Positive operators on three qubits: is (A + B)² ≥ A²?

X, Y, Z are Pauli matrices, and a string is a product of them. Show that A and B are nonnegative, and decide whether (A + B)² ≥ A², as it would be for numbers.
  (a) A = 6 + 4Z₁Z₃ − 2Z₂Z₃; B = 5 + X₂ − 3X₃ − Z₂X₃
  (b) A = 6 − 3Z₁Z₃ + 3Z₂Z₃; B = 7 − 4X₂ − X₃ + 4Z₂X₃
  (c) A = 4 + 2Z₁Z₃ − 2Z₂Z₃; B = 3 + X₂ − X₃ − Z₂X₃
  (d) A = 2 − Z₁Z₃ − Z₂Z₃; B = 5 − 2X₂ − 2X₃ + 2Z₂X₃

Bounds are rounded outwards (lower ones down, upper ones up).

(a) A sum Σ aP of mutually anticommuting strings squares to Σ a², so it is at least −√(Σ a²). Splitting the terms into such groups,
  4Z₁Z₃ − 2Z₂Z₃ ≥ −6 (term by term)
and A ≥ 0. Likewise
  X₂ − Z₂X₃ ≥ −√(1 + 1) = −√2
  −3X₃ ≥ −3
and B ≥ 2 − √2 ≥ 0.58. If A and B commuted, that would settle it. But AB − BA = −24iZ₁Y₃ − 8iZ₁Z₂Y₃ − 4iY₂Z₃ + 12iZ₂Y₃ + 4iY₃.

Anticommuting pairs drop out of the symmetric product: AB + BA = 60 + 8Z₁X₂Z₃ + 40Z₁Z₃ − 20Z₂Z₃ + 12X₂ − 36X₃ − 12Z₂X₃, and B² = 36 − 6X₂X₃ + 10X₂ + 6Z₂ − 30X₃ − 10Z₂X₃. The question is whether M = (A + B)² − A² = AB + BA + B² = 96 + 2H is nonnegative, where H = 4Z₁X₂Z₃ + 20Z₁Z₃ − 10Z₂Z₃ + 11X₂ − 33X₃ − 11Z₂X₃ − 3X₂X₃ + 3Z₂.

Take these blocks side by side (unnormalized, with Z = 1 on ↑):
  2|↓↑⟩ + |↓↓⟩ on sites 1 and 3, with ⟨X₃⟩ = 4/5, ⟨Z₃⟩ = 3/5, ⟨Z₁Z₃⟩ = −3/5
  4|↑⟩ − |↓⟩ on site 2, with ⟨X₂⟩ = −8/17, ⟨Z₂⟩ = 15/17
A term's mean is the product of its parts' means in the blocks. This gives ⟨H⟩ = 4·(−3/5)·(−8/17) + 20·(−3/5) − 10·(15/17)·(3/5) + 11·(−8/17) − 33·(4/5) − 11·(15/17)·(4/5) − 3·(−8/17)·(4/5) + 3·(15/17) = −4397/85 ≤ −51.7294. Then ⟨M⟩ = 96 + 2·(−4397/85) = −634/85 ≤ −7.4588, so the inequality is false. M's least eigenvalue (uncertified) is about −7.850.

(b) Grouping the terms,
  −3Z₁Z₃ + 3Z₂Z₃ ≥ −6 (term by term)
and A ≥ 0. Likewise
  −4X₂ + 4Z₂X₃ ≥ −√(16 + 16) = −4√2
  −X₃ ≥ −1
and B ≥ 6 − 4√2 ≥ 0.34. But AB − BA = 6iZ₁Y₃ − 24iZ₁Z₂Y₃ − 24iY₂Z₃ − 6iZ₂Y₃ + 24iY₃.

Now AB + BA = 84 + 24Z₁X₂Z₃ − 42Z₁Z₃ + 42Z₂Z₃ − 48X₂ − 12X₃ + 48Z₂X₃, and B² = 82 + 8X₂X₃ − 56X₂ − 8Z₂ − 14X₃ + 56Z₂X₃. The question is whether M = AB + BA + B² = 166 + 2H is nonnegative, where H = 12Z₁X₂Z₃ − 21Z₁Z₃ + 21Z₂Z₃ − 52X₂ − 13X₃ + 52Z₂X₃ + 4X₂X₃ − 4Z₂.

Take these blocks side by side:
  |↑⟩ on site 1, with ⟨Z₁⟩ = 1
  |↑⟩ + 3|↓⟩ on site 2, with ⟨X₂⟩ = 3/5, ⟨Z₂⟩ = −4/5
  5|↑⟩ + 3|↓⟩ on site 3, with ⟨X₃⟩ = 15/17, ⟨Z₃⟩ = 8/17
This gives ⟨H⟩ = 12·(3/5)·(8/17) − 21·(8/17) + 21·(−4/5)·(8/17) − 52·(3/5) − 13·(15/17) + 52·(−4/5)·(15/17) + 4·(3/5)·(15/17) − 4·(−4/5) = −7519/85 ≤ −88.4588. Then ⟨M⟩ = 166 + 2·(−7519/85) = −928/85 ≤ −10.9176, so the inequality is false. M's least eigenvalue is about −11.244.

(c) Grouping the terms,
  2Z₁Z₃ − 2Z₂Z₃ ≥ −4 (term by term)
and A ≥ 0. Likewise
  X₂ − Z₂X₃ ≥ −√(1 + 1) = −√2
  −X₃ ≥ −1
and B ≥ 2 − √2 ≥ 0.58. But AB − BA = −4iZ₁Y₃ − 4iZ₁Z₂Y₃ − 4iY₂Z₃ + 4iZ₂Y₃ + 4iY₃.

Now AB + BA = 24 + 4Z₁X₂Z₃ + 12Z₁Z₃ − 12Z₂Z₃ + 8X₂ − 8X₃ − 8Z₂X₃, and B² = 12 − 2X₂X₃ + 6X₂ + 2Z₂ − 6X₃ − 6Z₂X₃. The question is whether M = AB + BA + B² = 36 + 2H is nonnegative, where H = 2Z₁X₂Z₃ + 6Z₁Z₃ − 6Z₂Z₃ + 7X₂ − 7X₃ − 7Z₂X₃ − X₂X₃ + Z₂.

Take the state:
  4|↓↑↑⟩ + 2|↓↑↓⟩ − |↓↓↑⟩ − |↓↓↓⟩ on sites 1, 2 and 3, with ⟨X₂⟩ = ⟨Z₁Z₃⟩ = ⟨X₂X₃⟩ = −6/11, ⟨Z₂⟩ = ⟨X₃⟩ = 9/11, ⟨Z₂X₃⟩ = 7/11, ⟨Z₂Z₃⟩ = 6/11, ⟨Z₁X₂Z₃⟩ = 2/11
This gives ⟨H⟩ = 2·(2/11) + 6·(−6/11) − 6·(6/11) + 7·(−6/11) − 7·(9/11) − 7·(7/11) + 6/11 + 9/11 = −207/11 ≤ −18.8181. Then ⟨M⟩ = 36 + 2·(−207/11) = −18/11 ≤ −1.6363, so the inequality is false. M's least eigenvalue is about −1.722.

(d) Grouping the terms,
  −Z₁Z₃ − Z₂Z₃ ≥ −2 (term by term)
and A ≥ 0. Likewise
  −2X₂ + 2Z₂X₃ ≥ −√(4 + 4) = −2√2
  −2X₃ ≥ −2
and B ≥ 3 − 2√2 ≥ 0.17. But AB − BA = 4iZ₁Y₃ − 4iZ₁Z₂Y₃ + 4iY₂Z₃ + 4iZ₂Y₃ − 4iY₃.

Now AB + BA = 20 + 4Z₁X₂Z₃ − 10Z₁Z₃ − 10Z₂Z₃ − 8X₂ − 8X₃ + 8Z₂X₃, and B² = 37 + 8X₂X₃ − 20X₂ − 8Z₂ − 20X₃ + 20Z₂X₃. The question is whether M = AB + BA + B² = 57 + 2H is nonnegative, where H = 2Z₁X₂Z₃ − 5Z₁Z₃ − 5Z₂Z₃ − 14X₂ − 14X₃ + 14Z₂X₃ + 4X₂X₃ − 4Z₂.

Take the state:
  |↓↑↑⟩ + |↓↑↓⟩ + 2|↓↓↑⟩ + 3|↓↓↓⟩ on sites 1, 2 and 3, with ⟨X₂⟩ = ⟨X₂X₃⟩ = 2/3, ⟨Z₂⟩ = −11/15, ⟨X₃⟩ = 14/15, ⟨Z₁Z₃⟩ = ⟨Z₂Z₃⟩ = 1/3, ⟨Z₂X₃⟩ = −2/3, ⟨Z₁X₂Z₃⟩ = 2/15
This gives ⟨H⟩ = 2·(2/15) − 5·(1/3) − 5·(1/3) − 14·(2/3) − 14·(14/15) + 14·(−2/3) + 4·(2/3) − 4·(−11/15) = −146/5 = −29.2. Then ⟨M⟩ = 57 + 2·(−29.2) = −1.4, so the inequality is false. M's least eigenvalue is about −1.711.